A ring of 23 squares around 1/6 of a flux quantum

A · · B · ·
C D E F G H
I ○ ○ ○ ○ J
K ○ L M N O
P Q R S T U
V · W · · ·

A flux f = 1/6 threads the hole ○, and the lettered unit squares are field-free, with Neumann walls. Bound the lowest eigenvalue λ₁ of the continuum magnetic Laplacian.

Bounds, including those on the difference between two levels, are rounded outwards (lower ones down, upper ones up). Gaps and that difference come from the printed bounds.

For an upper bound, let ψ have constant modulus, and let its phase change only across the strips from the hole to the outside: D, E, G, I, J, K and Q of length 1; BF, MS and NT of length 2; LRW of length 3; LMNO of length 4. They cross at right angles in L, M and N, and add like resistors, to Σ1/length = 109/12, so λ₁ ≤ (π/3)²/(23×109/12) ≤ 0.00525.

From below, split ψ into its means on the squares and a remainder, which costs at least π². That gives 1/λ₁ ≤ 1/a + 1/π², where a is the lowest level of the squares' graph Laplacian, with the phase π/3 on PQ. Less 0.00341, that matrix has these Gaussian pivots:

square | neighbours | diagonal | pivot
A | C | 0.99659 | 0.997
B | F | 0.99659 | 0.997
C | A D I | 2.99659 | 1.993
D | C E | 1.99659 | 1.495
E | D F | 1.99659 | 1.328
F | B E G | 2.99659 | 1.240
G | F H | 1.99659 | 1.190
H | G J | 1.99659 | 1.156
I | C K | 1.99659 | 1.130
J | H O | 1.99659 | 1.112
K | I P | 1.99659 | 1.096
L | M R | 1.99659 | 1.997
M | L N S | 2.99659 | 2.496
N | M O T | 2.99659 | 2.596
O | J N U | 2.99659 | 1.700
P | K Q V | 2.99659 | 2.077
Q | P R | 1.99659 | 1.515
R | L Q S W | 3.99659 | 2.715
S | M R T | 2.99659 | 1.953
T | N S U | 2.99659 | 1.740
U | O T | 1.99659 | 0.421
V | P | 0.99659 | 0.265
W | R | 0.99659 | 0.00021

All 23 are positive, so a > 0.00341 and λ₁ ≥ 0.00340. On Crouzeix–Raviart triangles of diameter h:

h | edges | Liu's bound | linear Ritz | gap/Ritz | time
1 | 158 | 0.00367 | 0.00446 | 18% | 30 ms
1/2 | 592 | 0.00387 | 0.00420 | 7.9% | 60 ms
1/4 | 2288 | 0.00396 | 0.00410 | 3.4% | 90 ms
1/8 | 8992 | 0.004001 | 0.004052 | 1.3% | 0.4 s

Given Liu's bound on a higher level, Lehmann–Goerisch with quartic elements encloses two.

f | graph bound | given | λ₁ | λ₂ | strips' bound
1/16 | 0.000481 | λ₃ ≥ 0.177 | 0.0005685 to 0.0005686 | 0.1181 to 0.1182 | 3π²/40112 ≤ 0.000739
1/8 | 0.00191 | λ₃ ≥ 0.19 | 0.002269 to 0.002270 | 0.1074 to 0.1075 | 3π²/10028 ≤ 0.00296
1/6 | 0.00340 | λ₃ ≥ 0.2 | 0.004025 to 0.004026 | 0.09916 to 0.09917 | 4π²/7521 ≤ 0.00525
1/4 | 0.00762 | λ₃ ≥ 0.224 | 0.008990 to 0.008992 | 0.08242 to 0.08243 | 3π²/2507 ≤ 0.0119
3/8 | 0.0166 | λ₃ ≥ 0.261 | 0.01966 to 0.01967 | 0.05965 to 0.05967 | 27π²/10028 ≤ 0.0266
7/16 | 0.0217 | λ₃ ≥ 0.279 | 0.02564 to 0.02565 | 0.05058 to 0.05059 | 147π²/40112 ≤ 0.0362
1/2 | 0.0247 | λ₃ ≥ 0.288 | 0.02902 to 0.02903 | 0.04616 to 0.04617 | 12π²/2507 ≤ 0.0473

At f = 1/2 they avoid crossing by 0.0171 to 0.0172, and the lower quartic state has these probabilities, in percent and uncertified:

0.6   ·   · 0.7   ·   ·
0.7 0.2 0.1 0.7 1.9 3.2
1.7   ○   ○   ○   ○ 4.7
3.4   ○ 7.5 7.5 7.1 6.4
5.0 6.2 7.3 7.6 7.4 7.1
5.5   · 7.5   ·   ·   ·